Raising a lower bound one Pauli string at a time: one N=N bond and one lone pair of the molecule N=CN=NO

The molecule CH₃N₃O (SMILES N=CN=NO, with its heavy atoms numbered from the left). Bond lengths in Å: N3–N4 1.23. We keep 6 electrons in 5 localized RHF/6-31G orbitals, and freeze the other 32. Filled in the mean field: 1 = σ(N3–N4), 2 = sp(N3), 3 = π(N3–N4). Empty: 4 = π*(N3–N4), 5 = σ*(N3–N4).

We keep only the states in which each of the orbital pairs (1, 5) and (3, 4) holds one up and one down electron. Orbital 2 stays full. Each electron is then a qubit, which is 0 in the first orbital of its pair and 1 in the second. Qubits 1 and 2 are the pairs' up electrons, and 3 and 4 their down electrons. Leaving out states can only raise the energy, so a lower bound for these qubits is not one for the whole active space. In Pauli strings, with rounded coefficients in millihartree and without its constant or any very small terms, H is defined as the average of this sum and its image under the exchange of qubits 1 ↔ 3 and 2 ↔ 4:
−90 X1 − 1479 Z1 − 56 X2 − 408 Z2 + 189 X1X2 + 45 X1Z2 − 19 Y1Y2 − 5 Z1X2 − 14 Z1Z2 + 185 X1X3 − 15 X1Z3 + 18 Z1Z3 + 261 X1X4 + 61 X1Z4 − 13 Z1X4 + 9 Z1Z4 + 157 X2X4 + 73 X2Z4 + 15 Z2Z4

E₀ is the lowest eigenvalue of this H. Its energy is linear in the moments, the expectation values of Pauli strings. As H is real, we can take the state to be real, so that strings with an odd number of Y's have moment zero. We also average the state over the exchange, so that a string and its image have the same moment. Minimizing ⟨H⟩ over all values of the moments that meet a chosen set of necessary conditions is a semidefinite program, and gives a lower bound (the moment or sum-of-squares hierarchy, or bootstrap).

The conditions that we impose are:
- Box bounds: every moment is within ±1.
- The square O†O has ⟨O†O⟩ ≥ 0 for every real combination O of the operators in a chosen basis, so that their moment matrix ⟨A†B⟩ is positive semidefinite. The basis can hold 1 and any string, times i if it has an odd number of Y's. Products follow from X² = Y² = Z² = 1, XY = iZ, YZ = iX and ZX = iY. A moment enters the program when it first appears in H or in a condition, so a larger basis can bring new unknowns. So we test a candidate on the known part of its matrix, leaving out the operators whose products with it are new moments.

This H is small enough to diagonalize, so we do that first. To make a trial state, we take the main kets of the exact lowest state, and optimize and round their amplitudes. This trial state, which we don't normalize, gives an upper bound. Its kets give the qubits in order, with Z = 1 on 0 and Z = −1 on 1.
ψ = 500|0000⟩ − 83|0101⟩ − 28|1010⟩ − 27|0110⟩ − 27|1001⟩ − 16|1100⟩ − 16|0011⟩ − 13|0100⟩ − 13|0001⟩ + 8|1111⟩ − 3|1101⟩ − 3|0111⟩
Its energy is U ≈ −1916.472, and its correlation energy, counted from its first ket, is 57. By the gap we mean U minus the lower bound, and by a gain or loss a rise or fall of the lower bound. We also use E₀ to judge our progress and decide when to stop.

We start with these operators in the basis:
Basis: 1, X1, iY1, Z1, X2, iY2, Z2, X3, iY3, Z3, X4, iY4, Z4
The bound is then −1922.53.

At each step we look for single operators or small groups that would rule out the current minimizer, and shortlist them, mainly by cheap estimates that use ψ. We try each candidate by solving again, and keep the one that raises the bound most per operator. Those that we show or work through are picked afterwards: the winner, and a sample that favours large gains and violations. Choices are made before rounding, and ties or very near ties are broken arbitrarily. Gains, losses and computed bounds follow from the rounded gaps, so a very small gain or loss shows as zero. Moments, matrix entries, weights and other diagnostics are each rounded from unrounded values, so they can disagree in the last digits, or show as zero when small. Numbers are computed in floating point unless they are called proved. Proved bounds are rounded outwards, and the windows between them come from the printed numbers, as do percentages. By the minimizer we mean the optimal moments, taken near their analytic centre if they aren't unique.

The dual solution is a certificate: it writes ⟨H⟩ as the bound plus nonnegative terms, such as weighted squares. A term's slack is its value in ψ, so the slacks add up to the gap and show where the bound, or ψ, falls short. In a tight certificate, an operator's square can therefore have a large weight only if the operator nearly annihilates ψ. A certificate's split into squares isn't unique, so squares that we quote in different places can come from different splits. If a square averages to −v at the minimizer, forcing it up to zero should raise the bound by about kv²/2, where k is its stiffness. A new operator often gains more than that, since it allows other squares too. One extra solve gives the stiffness of every square: 1/k = gᵀ(∇²Φ)⁻¹g, where g is the gradient of that average with respect to the independent moments, and Φ = −μ Σ log det is the interior-point solver's barrier, summed over the blocks and scalar inequalities, at the central path's point with μ = gap/200.

Step 1. The gap is 6.06. We try 50 candidates, and show 8.
Terms with most slack, taking at most one from each block: the square of X2 + X4 + 0.66 iY2 − 0.97 + … with weight 29 has 3.2.
add | lowest eigenvector of the enlarged matrix | eigenvalue −v | eigenvector's square in ψ | k | kv²/2 | gain
Z1X2 | 0.7 iY2 + 0.6 Z1X2 − 0.3 iY4 − 0.07 iY3 + … | −0.051 | 0.010 | 6800 | 8.8 | 1.53
Z1X4 | 0.8 X4 + 0.5 iY4 − 0.4 Z1X4 − 0.2 iY2 + … | −0.025 | 0.0057 | 28000 | 8.8 | 1.90
iY2X4 | 0.5 Z4 + 0.5 Z2 + 0.3 iY2X4 − 0.3 + … | −0.15 | 0.011 | 700 | 7.9 | 4.01
Y2Y4 | 0.4 Z2 + 0.4 Z4 + 0.3 Y2Y4 − 0.8 + … | −0.083 | 0.0077 | 2800 | 10 | 3.86
iY2Z4 | 0.7 iY2 + 0.4 X2 − 0.4 iY2Z4 + 0.3 X4 + … | −0.10 | 0.009 | 1400 | 7.0 | 4.17
Z2X4 | 0.7 X4 + 0.4 iY4 − 0.4 Z2X4 − 0.3 iY2 + … | −0.10 | 0.013 | 1400 | 7.0 | 4.00
iZ2Y4 | 0.7 iY4 + 0.4 X4 − 0.4 iZ2Y4 + 0.3 X2 + … | −0.10 | 0.009 | 1400 | 7.0 | 4.17
Z2Z4 | 0.5 Z2 + 0.5 Z4 − 0.5 Z2Z4 − 0.5 + … | −0.14 | 0.11 | 840 | 8.2 | 2.00
We keep iY2Z4. The new certificate has iY2Z4 in the square of X4 + 0.78 iY4 + 0.56 X2 − 0.22 iY2Z4 + …, with weight 145.

Step 2. The gap is 1.885. We try 50 candidates, and show 10.
Terms with most slack: the square of X4 + 0.8 X2 − 0.69 Z3 + 1.14 + … with weight 21 has 0.90.
The minimizer has ⟨Z1Z3⟩ = 0.936 (0.98 in ψ) and ⟨Z1⟩ = 0.984. For O = X3 + iY3 − Z1X3 − iZ1Y3,
⟨O†O⟩ = 4 − 8⟨Z1⟩ + 4⟨Z1Z3⟩ = 4.000 − 7.872 + 3.744 = −0.128, against 0.052 in ψ.
Adding Z1X3 and iZ1Y3 would bring in 7 new moments, and give the enlarged matrix the lowest eigenvalue −0.046, whose eigenvector's square has stiffness 4600, which suggests a gain of 4.9, except that a gain can't exceed the gap. They gain 1.059, and separately they gain 0.872 and 1.056.
Other candidates:
add | eigenvector | −v | in ψ | k | kv²/2 | gain
iY1Z3 | 0.8 iY1 + 0.5 X1 − 0.4 iY1Z3 + 0.1 X3 + … | −0.014 | 0.0016 | 39000 | 3.8 | 1.056
Z1X3 | 0.8 X3 + 0.5 iY3 − 0.4 Z1X3 − 0.1 iY1 + … | −0.012 | 0.0029 | 46000 | 3.3 | 0.872
iZ1Y3 | 0.8 iY3 + 0.5 X3 − 0.4 iZ1Y3 + 0.1 X1 + … | −0.014 | 0.0016 | 39000 | 3.8 | 1.056
Z1Z3 | 0.5 Z1 + 0.5 Z3 − 0.5 Z1Z3 − 0.5 | −0.032 | 0.013 | 9600 | 4.9 | 0.581
iZ1Y4 | 0.8 iY4 + 0.5 X4 − 0.3 iZ1Y4 + 0.2 X2 + … | −0.0069 | 0.0017 | 8500 | 0.20 | 0.397
iY2X4 | 0.4 X4 + 0.4 Z4 + 0.4 X2 + 0.1 iY2X4 + … | −0.0019 | 0.0075 | 3900 | 0.007 | 0.212
iZ2Y4 | 0.4 iY2Z4 − 0.4 iZ2Y4 + 0.4 X2 − 0.4 X4 + … | −0.0028 | 0.0064 | 8500 | 0.033 | 0.030
Y1Z2Y4 | 0.6 Z2 − 0.5 Z4 − 0.5 Z1 − 0.1 Y1Z2Y4 + … | −0.012 | 0.0070 | 9600 | 0.69 | 0.392
Y2Y3Z4 | 0.5 Z4 − 0.5 Z2 − 0.5 Z3 − 0.1 Y2Y3Z4 + … | −0.012 | 0.0066 | 11000 | 0.79 | 0.447
We keep iY1Z3.

Step 3. The gap is 0.829. We try 50 candidates, and show 10.
Terms with most slack: the square of X3 + 0.87 iY3 + 0.86 X2 + 0.77 X4 + … with weight 96 has 0.44.
The minimizer has ⟨Z1Z2⟩ = 0.963 (0.928 in ψ) and ⟨Y2Y4⟩ = 0.333. For O = Z2 − 0.9 Z1 + 0.3 iX2Y4,
⟨O†O⟩ = 1.9 − 1.8⟨Z1Z2⟩ − 0.6⟨Y2Y4⟩ = 1.900 − 1.733 − 0.200 = −0.033, against 0.032 in ψ.
Adding iX2Y4 would bring in the new moments ⟨Y1X2Y4⟩, ⟨Y1Y2X4⟩ and ⟨Y1X2Z3Y4⟩, and give eigenvalue −0.037 and stiffness 41, so we expect 0.028. It gains 0.250.
Other candidates:
add | eigenvector | −v | in ψ | k | kv²/2 | gain
iY1X4 | 0.5 Z2 − 0.5 Z1 − 0.5 Z4 − 0.1 iY1X4 + … | −0.011 | 0.010 | 6400 | 0.39 | 0.267
iY2X3 | 0.6 Z3 − 0.5 Z4 + 0.5 Z2 + 0.1 iY2X3 + … | −0.012 | 0.0087 | 7200 | 0.52 | 0.272
X2X4 | 0.5 X2 + 0.5 X4 + 0.4 iY2 − 0.1 X2X4 + … | −0.0023 | 0.0015 | 42000 | 0.11 | 0.192
X2Z4 | 0.6 X2Z4 + 0.4 iY2Z4 + 0.4 iY2 + 0.3 X2 + … | −0.0048 | 0.00045 | 4800 | 0.055 | 0.264
iY2X4 | 0.5 Z4 + 0.5 Z2 − 0.5 Z3 + 0.3 iY2X4 + … | −0.037 | 0.010 | 41 | 0.028 | 0.247
Z3X4 | 0.7 iY4 + 0.6 Z3X4 − 0.2 iY2 + 0.09 X4 + … | −0.025 | 0.0084 | 160 | 0.050 | 0.051
iY1Z2X4 | 0.6 iY4 + 0.5 X4 − 0.4 Z4 − 0.05 iY1Z2X4 + … | −0.0010 | 0.0043 | 85000 | 0.043 | 0.071
Y1Z2Y4 | 0.6 Z2 − 0.5 Z1 − 0.4 Z4 − 0.1 Y1Z2Y4 + … | −0.0089 | 0.011 | 2400 | 0.10 | 0.299
Y2Y3Z4 | 0.6 Z4 − 0.5 Z3 − 0.4 Z2 − 0.1 Y2Y3Z4 + … | −0.0080 | 0.010 | 3600 | 0.12 | 0.314
We keep Y2Y3Z4.

Step 4. The gap is 0.515. We try 50 candidates, and show 10.
Terms with most slack: the square of X3 + 0.9 iY3 + 0.75 X2 + 0.65 iY2 + … with weight 153 has 0.30.
The minimizer has ⟨Y1Z2Z3Y4⟩ = 0.064 (0.092 in ψ; coefficient 0 in ⟨H⟩), ⟨Z1⟩ = 0.985 and ⟨Y1Z2Y4⟩ = 0.099. For O = Z1 + Y2Y3Z4 − Z1Y2Y3Z4 − 1,
⟨O†O⟩ = 4 + 4⟨Y1Z2Z3Y4⟩ − 4⟨Y1Z2Y4⟩ − 4⟨Z1⟩ = 4.000 + 0.256 − 0.396 − 3.940 = −0.080, against 0.042 in ψ.
Adding Z1Y2Y3Z4 would bring in the new moment ⟨Y1X2Z3Y4⟩, and give eigenvalue −0.022 and stiffness 16, so we expect 0.004. It gains 0.028.
Other candidates:
add | eigenvector | −v | in ψ | k | kv²/2 | gain
Y2Y3 | 0.6 Z1 − 0.6 Z3 − 0.3 Y2Y3 + 0.3 X4 + … | −0.0025 | 0.0067 | 210 | 0.001 | 0.011
Z2X4 | 0.6 iY4 + 0.5 X2 + 0.5 Z2X4 + 0.2 iY2Z4 + … | −0.0027 | 0.00074 | 8700 | 0.032 | 0.074
X1X2X3, X1Y2Y3 | 0.7 X1 + 0.7 iY1Z3 − 0.2 X1Y2Y3 − 0.1 X1X2X3 + … | −0.0030 | 0.00028 | 5700 | 0.026 | 0.011
iY1Y2Y4 | 0.7 X2 + 0.5 iY2Z4 + 0.4 X4 + 0.08 iY1Y2Y4 + … | −0.0012 | 0.0024 | 18000 | 0.013 | 0.024
iY1Z2X4 | 0.6 Z4 − 0.6 Z2 − 0.3 Z3 + 0.06 iY1Z2X4 + … | −0.0026 | 0.0026 | 25000 | 0.085 | 0.123
iY1Z3X4 | 0.7 Z4 − 0.6 Z2 − 0.3 Z3 + 0.08 iY1Z3X4 + … | −0.0038 | 0.0018 | 16000 | 0.12 | 0.125
iY2X3Z4 | 0.5 iY2X3Z4 − 0.5 Y2Y3Z4 − 0.5 Z1 − 0.2 X1 + … | −0.014 | 0.0062 | 44 | 0.004 | 0.005
Y1Z2Z3Y4 | 0.6 Z4 − 0.6 Z2 − 0.4 Z3 + 0.1 Y1Z2Z3Y4 + … | −0.0067 | 0.00063 | 5100 | 0.11 | 0.154
iZ1Y2X3Z4 | 0.6 Y2Y3Z4 − 0.5 iZ1Y2X3Z4 + 0.3 Z3 − 0.4 + … | −0.019 | 0.0079 | 29 | 0.005 | 0.006
We keep Y1Z2Z3Y4.

Step 5. The gap is 0.361. We try 50 candidates, and show 12.
Terms with most slack: the square of X3 + 0.92 iY3 + 0.46 X2 + 0.38 iY2 + … with weight 382 has 0.21.
(a) The minimizer has ⟨Z1Z4⟩ = 0.9492 (0.936 in ψ) and ⟨Y2Y4⟩ = 0.332. For O = Z2 − 0.94 Z3 + 0.3 iX2Y4,
⟨O†O⟩ = 1.9736 − 1.88⟨Z1Z4⟩ − 0.6⟨Y2Y4⟩ = 1.9736 − 1.7845 − 0.1992 = −0.0101, against 0.017 in ψ.
Adding iX2Y4 would bring in the new moment ⟨Y1Y2X4⟩, and give eigenvalue −0.017 and stiffness 62, so we expect 0.009. It gains 0.140.
(b) The minimizer has ⟨Z1Z2⟩ = 0.9414 (0.928 in ψ), ⟨X2X4⟩ = −0.317 and ⟨Z2Z4⟩ = 0.982. For O = iY2Z3 + 0.6 X2 − 0.5 iY2Z4 + 0.34 X4,
⟨O†O⟩ = 1.7256 − 1.2⟨Z1Z4⟩ − ⟨Z1Z2⟩ + 0.6⟨Z2Z4⟩ + 0.408⟨X2X4⟩ − 0.34⟨Y2Y4⟩ = 1.7256 − 1.1390 − 0.9414 + 0.5892 − 0.1293 − 0.1129 = −0.0078, against 0.024 in ψ.
Adding iY2Z3 would bring in the new moment ⟨Z1Y2Y4⟩, and give eigenvalue −0.017 and stiffness 180, so we expect 0.026. It gains 0.034.
Gains from other candidates: iZ1Y2 → 0.052; X2X4 → 0.113; iY2X4 → 0.128; Y2Y4 → 0.088; Z2Z4 → 0.116; Y3Y4 → 0.040; Z1X2Z4 → 0.008; Y2Z3Y4 → 0.052; Z2Y3Y4 → 0.052; Y1Y2Z3Z4 → 0.060.
We keep iX2Y4. The new certificate has iX2Y4 in the square of X4 + 0.81 iY4 + 0.43 Z2 + 0.12 iX2Y4 + …, with weight 144.

Step 6. The gap is 0.221. We try 50 candidates, and show 9.
Terms with most slack: the square of X3 + 0.95 iY3 + 0.22 X4 + 0.21 X2 + … with weight 628 has 0.14.
add | eigenvector | −v | in ψ | k | kv²/2 | gain
iZ1Y2 | 0.6 iY2Z4 + 0.5 iY1Z3 − 0.5 iZ1Y2 + 0.3 X1 + … | −0.0091 | 0.0016 | 680 | 0.028 | 0.032
iZ1Y4 | 0.5 iY1Z3 − 0.5 iZ1Y4 + 0.4 iY2Z4 + 0.3 X1 + … | −0.0050 | 0.0031 | 1400 | 0.018 | 0.024
Z2X4 | 0.5 Z2X4 + 0.4 X2 + 0.4 iY4 + 0.4 iY2Z4 + … | −0.0032 | 0.0026 | 2500 | 0.013 | 0.053
iZ2Y4 | 0.5 iY2Z4 + 0.4 X2 − 0.4 iZ2Y4 + 0.4 iY1Z3 + … | −0.0043 | 0.0030 | 600 | 0.006 | 0.019
iY1Z3Z4 | 0.7 iY2Z4 − 0.5 iY2 + 0.4 iY1Z3 − 0.3 iY1Z3Z4 + … | −0.0064 | 0.0038 | 460 | 0.009 | 0.008
X2Y3Y4 | 0.5 X2 + 0.5 X3 + 0.4 iY3 − 0.03 X2Y3Y4 + … | −0.00039 | 0.00044 | 380000 | 0.029 | 0.036
Y2Y3X4 | 0.5 X2 + 0.5 X3 + 0.4 iY3 − 0.03 Y2Y3X4 + … | −0.00038 | 0.00048 | 380000 | 0.027 | 0.042
iY2Z3Z4 | 0.6 iY1 + 0.5 iY2Z3Z4 − 0.5 iY1Z3 − 0.4 iY2Z4 + … | −0.010 | 0.0038 | 310 | 0.016 | 0.009
iZ1Y2Z3Z4 | 0.7 iY1 + 0.5 X1 − 0.3 iY2Z4 + 0.3 iZ1Y2Z3Z4 + … | −0.0036 | 0.0026 | 1800 | 0.012 | 0.011
We keep Z2X4.

With 6 operators added, the bound is −1916.640 and the gap is 0.168. We stop here, because little is left to gain in this way.

Putting every allowed operator into the basis would leave a gap of 0.084.

To see which of the first 5 choices still matter, we take each out of the final basis in turn:
operators | gain when added | loss if removed now
iY2Z4 | 4.17 | 0.233
iY1Z3 | 1.056 | 0.849
Y2Y3Z4 | 0.314 | 0.159
Y1Z2Z3Y4 | 0.154 | 0.161
iX2Y4 | 0.140 | 0.146

A cheaper search takes the candidate with the highest score per operator at each step, without trying the others. Let −v be the lowest eigenvalue that the candidate's block would have at the minimizer, and s the average in ψ of that eigenvector's square. From the same start, each score picks up to 6 operators, and stops sooner if it finds no candidate that fits. These are its picks, and the gap after each:
By the violation v: iX2Y4 → 2.052; Z1Z3 → 1.341; Z1Z4 → 1.241; iY1X4 → 0.960; Y1Y3 → 0.661; iX1Z3Y4 → 0.643.
By the relative violation v/(v + s): iX2Y4 → 2.052; Z2Z4 → 1.834; iY1Z3 → 0.726; iY1Z2Z4 → 0.614; iY2Z3 → 0.390; iZ2Y4 → 0.206.
By their product v²/(v + s): iX2Y4 → 2.052; X1Z3 and iY1Z3 → 0.827; X1Z4 and iY1Z4 → 0.325; Z1Z3 → 0.198.
By the estimate kv²/2, capped at gap × v/(v + s): iX2Y4 → 2.052; iY1Z3 → 0.836; Y1Y4 → 0.587; Z2X4 → 0.301; iY2X3 → 0.230; Z2Z3Z4 → 0.194.
The search above left 0.168 after 6 operators.

The sum-of-squares certificate for the conditions that we chose, rounded to rational numbers and verified in exact arithmetic, proves E₀ ≥ −1916.641. These are some of its main squares:
weight | operator | slack
715 | X3 + 0.97 iY3 + 0.15 X2 + 0.13 X1 + … | 0.126
147 | X4 + 0.86 iY4 + 0.44 iY2 + 0.4 X2 + … | 0.021
29 | iY1 + 0.99 X1 − 0.5 Z2 + 0.34 Z4 + … | 0.013
15 | X2 + 0.97 iY2 + 0.38 Z2X4 + 0.32 Z4 + … | 0.009
To see why X3 and iY3 go together, note that X3|0000⟩ = −iY3|0000⟩. So this ket of ψ is annihilated by X3 + iY3. Its square averages to 0.028 in ψ, against 1.0 for X3 alone.
Note that X4|0000⟩ = −iY4|0000⟩. So this ket of ψ is annihilated by X4 + iY4. Its square averages to 0.12 in ψ, against 1.0 for X4 alone.
Note that iY1|0000⟩ = −X1|0000⟩. So this ket of ψ is annihilated by iY1 + X1. Its square averages to 0.028 in ψ, against 1.0 for iY1 alone.

With the trial state, we have proved −1916.641 ≤ E₀ ≤ −1916.472, a window of 0.169, or 0.30% of ψ's correlation energy. Our earlier diagonalization gave E₀ ≈ −1916.557, so the lower bound is off by 0.084 and the upper by 0.085.